Ising asymmetric ladder, with J₁, J₂, J₃, J₄, J₅ and h

Each cell of an infinite asymmetric ladder has spins a and b, each ±1. A prime marks a spin of the previous cell, and a double prime one of the cell before that. The energy is the sum over cells of w = J₁ab + J₂aa′ + J₃bb′ + J₄ba′ + J₅aa″ − h(a + b). Bound the least energy per cell, E₀, over all sequences, for (J₁, J₂, J₃, J₄, J₅, h) = (1, −1, 2, 1, 2, 1), (1, −2, 1, 1, 2, 1) and (3, −1, 2, −2, 2, 1).

Write a cell (a, b) as U = ++, X = +−, Y = −+ or D = −−. A sequence is a walk v → v′ on 16 states, the last two cells, and w(x) is the cost of appending x. For any function u, u(v′) − u(v) telescopes, so E₀ ≥ min [w + u(v′) − u(v)] over all steps. Any cycle's mean cost is an upper bound, and the best u reaches the minimum mean cycle.

For (1, −1, 2, 1, 2, 1), no step is cheaper than appending Y to UD, so E₀ ≥ −1 − 1 − 2 − 1 − 2 = −7. Howard's policy iteration chooses one step p from each state, at first the cheapest. It keeps the best cycle, reroutes the states that miss it, and solves u(v) = w − (cycle mean) + u(v′) along p. The next round takes the steps of least w + u(v′). The table gives each round's p, after rerouting, and its u.

v | w(U) | w(X) | w(Y) | w(D) | p₁ | u₁ | p₂ | u₂
UU | 3 | −3 | 1 | −1 | X | 2/5 | D | 0
UX | −1 | 1 | −3 | 3 | Y | 0 | Y | 0
UY | 3 | 1 | −3 | −1 | Y | −2/5 | D | −1
UD | −1 | 5 | −7 | 3 | Y | −22/5 | Y | −3
XU | 3 | −3 | 1 | −1 | X | 2/5 | D | 0
XX | −1 | 1 | −3 | 3 | Y | 0 | Y | 0
XY | 3 | 1 | −3 | −1 | Y | −2/5 | D | −1
XD | −1 | 5 | −7 | 3 | Y | −22/5 | Y | −3
YU | −1 | −7 | 5 | 3 | X | −18/5 | X | −3
YX | −5 | −3 | 1 | 7 | U | −6/5 | U | −1
YY | −1 | −3 | 1 | 3 | X | −4/5 | U | 0
YD | −5 | 1 | −3 | 7 | U | −26/5 | U | −4
DU | −1 | −7 | 5 | 3 | X | −18/5 | X | −3
DX | −5 | −3 | 1 | 7 | U | −6/5 | U | −1
DY | −1 | −3 | 1 | 3 | X | −4/5 | U | 0
DD | −5 | 1 | −3 | 7 | U | −26/5 | U | −4

Gaps are relative to the full range of the energy per cell, from the minimum to the maximum mean cycle, 11.
Round 1: repeating (YYXUX) gives E₀ ≤ −17/5. A worst step, UU → UD, gives E₀ ≥ −1 − 22/5 − 2/5 = −29/5, a gap of 22%.
Round 2: repeating (YDUX) gives E₀ ≤ −4. Take u = u₂. Then no excess Δ = w + u(v′) − u(v) + 4 is negative:

v | u | Δ(U) | Δ(X) | Δ(Y) | Δ(D)
UU | 0 | 7 | 1 | 4 | 0
UX | 0 | 3 | 5 | 0 | 4
UY | −1 | 5 | 5 | 2 | 0
UD | −3 | 3 | 11 | 0 | 6
XU | 0 | 7 | 1 | 4 | 0
XX | 0 | 3 | 5 | 0 | 4
XY | −1 | 5 | 5 | 2 | 0
XD | −3 | 3 | 11 | 0 | 6
YU | −3 | 6 | 0 | 11 | 7
YX | −1 | 0 | 2 | 5 | 9
YY | 0 | 0 | 0 | 5 | 3
YD | −4 | 0 | 8 | 5 | 11
DU | −3 | 6 | 0 | 11 | 7
DX | −1 | 0 | 2 | 5 | 9
DY | 0 | 0 | 0 | 5 | 3
DD | −4 | 0 | 8 | 5 | 11

Δ vanishes along YD → DU → UX → XY → YD, which repeats (UXYD), so E₀ = −J₃ − J₅ = −4. The only other such cycle, (UDYX), shares no state with it, so there is no residual entropy. Now vary J₂ alone. As E₀ is concave, certificates at the crossings and limits (not shown) prove the whole table.

a ground state | E₀ | range
(UX) | J₂ − 1 | J₂ ≤ −3
(UXYD) | −4 | −3 ≤ J₂ ≤ 3
(UXYXUD) | (−9 − J₂)/3 | 3 ≤ J₂ ≤ 9/2
(UD) | −J₂ | J₂ ≥ 9/2

For (1, −2, 1, 1, 2, 1), no step is cheaper than appending Y to UD, so E₀ ≥ −1 − 2 − 1 − 1 − 2 = −7.

v | w(U) | w(X) | w(Y) | w(D) | p₁ | u₁ | p₂ | u₂
UU | 1 | −3 | 1 | 1 | X | −1 | D | 0
UX | −1 | −1 | −1 | 3 | U | 0 | Y | 0
UY | 3 | 3 | −5 | −1 | Y | −7 | Y | −5/2
UD | 1 | 5 | −7 | 1 | Y | −9 | Y | −9/2
XU | 1 | −3 | 1 | 1 | X | −1 | D | 0
XX | −1 | −1 | −1 | 3 | U | 0 | Y | 0
XY | 3 | 3 | −5 | −1 | Y | −7 | Y | −5/2
XD | 1 | 5 | −7 | 1 | Y | −9 | Y | −9/2
YU | −3 | −7 | 5 | 5 | X | −5 | X | −7/2
YX | −5 | −5 | 3 | 7 | U | −4 | U | −3/2
YY | −1 | −1 | −1 | 3 | U | −4 | U | −1
YD | −3 | 1 | −3 | 5 | U | −6 | U | −3
DU | −3 | −7 | 5 | 5 | X | −5 | X | −7/2
DX | −5 | −5 | 3 | 7 | U | −4 | U | −3/2
DY | −1 | −1 | −1 | 3 | U | −4 | U | −1
DD | −3 | 1 | −3 | 5 | U | −6 | U | −3

Gaps are relative to the full range, 19/2.
Round 1: repeating (UX) gives E₀ ≤ −2. A worst step, UX → XY, gives E₀ ≥ −1 − 7 = −8, a gap of 63%.
Round 2: repeating (YYUX) gives E₀ ≤ −7/2. Take u = u₂. Then no excess Δ = w + u(v′) − u(v) + 7/2 is negative:

v | u | Δ(U) | Δ(X) | Δ(Y) | Δ(D)
UU | 0 | 9/2 | 1/2 | 2 | 0
UX | 0 | 5/2 | 5/2 | 0 | 2
UY | −5/2 | 11/2 | 15/2 | 0 | 2
UD | −9/2 | 11/2 | 23/2 | 0 | 6
XU | 0 | 9/2 | 1/2 | 2 | 0
XX | 0 | 5/2 | 5/2 | 0 | 2
XY | −5/2 | 11/2 | 15/2 | 0 | 2
XD | −9/2 | 11/2 | 23/2 | 0 | 6
YU | −7/2 | 4 | 0 | 19/2 | 15/2
YX | −3/2 | 0 | 0 | 11/2 | 15/2
YY | −1 | 0 | 2 | 5/2 | 9/2
YD | −3 | 0 | 6 | 5/2 | 17/2
DU | −7/2 | 4 | 0 | 19/2 | 15/2
DX | −3/2 | 0 | 0 | 11/2 | 15/2
DY | −1 | 0 | 2 | 5/2 | 9/2
DD | −3 | 0 | 6 | 5/2 | 17/2

Δ vanishes along YY → YU → UX → XY → YY, which repeats (UXYY), so E₀ = (−J₁ − J₄ − 2J₅ − h)/2 = −7/2. No other cycle ties. A cheapest fault, …(UXYY) XXYY (UXYY)…, pays 2 on YY → YX. Now vary J₄ alone.

a ground state | E₀ | range
(UYDX) | J₄ − 2 | J₄ ≤ −2
(UYYX) | (J₄ − 6)/2 | −2 ≤ J₄ ≤ −2/3
(UXYYX) | (J₄ − 16)/5 | −2/3 ≤ J₄ ≤ 2/7
(UXYY) | (−6 − J₄)/2 | 2/7 ≤ J₄ ≤ 2
(UXDY) | −2 − J₄ | J₄ ≥ 2

For (3, −1, 2, −2, 2, 1), no step is cheaper than appending Y to UX, so E₀ ≥ −3 + 1 − 2 − 2 − 2 = −8.

v | w(U) | w(X) | w(Y) | w(D) | p₁ | u₁ | p₂ | u₂
UU | 2 | −2 | −4 | 4 | Y | 2/3 | X | 16/5
UX | −2 | 2 | −8 | 8 | Y | −10/3 | Y | 0
UY | 8 | −4 | −2 | −2 | X | 0 | Y | 14/5
UD | 4 | 0 | −6 | 2 | Y | −16/3 | Y | −6/5
XU | 2 | −2 | −4 | 4 | Y | 2/3 | X | 16/5
XX | −2 | 2 | −8 | 8 | Y | −10/3 | Y | 0
XY | 8 | −4 | −2 | −2 | X | 0 | Y | 14/5
XD | 4 | 0 | −6 | 2 | Y | −16/3 | Y | −6/5
YU | −2 | −6 | 0 | 8 | X | −14/3 | X | −4/5
YX | −6 | −2 | −4 | 12 | U | −2/3 | U | 12/5
YY | 4 | −8 | 2 | 2 | X | −4 | X | −2/5
YD | 0 | −4 | −2 | 6 | X | 0 | Y | 14/5
DU | −2 | −6 | 0 | 8 | X | −14/3 | X | −4/5
DX | −6 | −2 | −4 | 12 | U | −2/3 | U | 12/5
DY | 4 | −8 | 2 | 2 | X | −4 | X | −2/5
DD | 0 | −4 | −2 | 6 | X | 0 | Y | 14/5

Gaps are relative to the full range, 56/5.
Round 1: repeating (XUY) gives E₀ ≤ −14/3. A worst step, UU → UX, gives E₀ ≥ −2 − 10/3 − 2/3 = −6, a gap of 12%.
Round 2: repeating (YYXUX) gives E₀ ≤ −26/5. Take u = u₂. Then no excess Δ = w + u(v′) − u(v) + 26/5 is negative:

v | u | Δ(U) | Δ(X) | Δ(Y) | Δ(D)
UU | 16/5 | 36/5 | 0 | 4/5 | 24/5
UX | 0 | 32/5 | 36/5 | 0 | 12
UY | 14/5 | 48/5 | 4/5 | 0 | 16/5
UD | −6/5 | 48/5 | 44/5 | 0 | 56/5
XU | 16/5 | 36/5 | 0 | 4/5 | 24/5
XX | 0 | 32/5 | 36/5 | 0 | 12
XY | 14/5 | 48/5 | 4/5 | 0 | 16/5
XD | −6/5 | 48/5 | 44/5 | 0 | 56/5
YU | −4/5 | 36/5 | 0 | 44/5 | 64/5
YX | 12/5 | 0 | 4/5 | 8/5 | 68/5
YY | −2/5 | 44/5 | 0 | 36/5 | 52/5
YD | 14/5 | 8/5 | 4/5 | 0 | 56/5
DU | −4/5 | 36/5 | 0 | 44/5 | 64/5
DX | 12/5 | 0 | 4/5 | 8/5 | 68/5
DY | −2/5 | 44/5 | 0 | 36/5 | 52/5
DD | 14/5 | 8/5 | 4/5 | 0 | 56/5

Δ vanishes along YX → XU → UX → XY → YY → YX, which repeats (UXYYX), so E₀ = (J₂ + J₄ − 3J₁ − 3J₃ − 3J₅ − 2h)/5 = −26/5. No other cycle ties. A cheapest fault, …(UXYYX) UXYX (UXYYX)…, pays 4/5 on XY → YX. Now vary h ≥ 0 alone.

a ground state | E₀ | range
(XXYY) | −5 | 0 ≤ h ≤ 1/2
(UXYYX) | (−24 − 2h)/5 | 1/2 ≤ h ≤ 3
(UYX) | (−12 − 2h)/3 | 3 ≤ h ≤ 6
(U) | 4 − 2h | h ≥ 6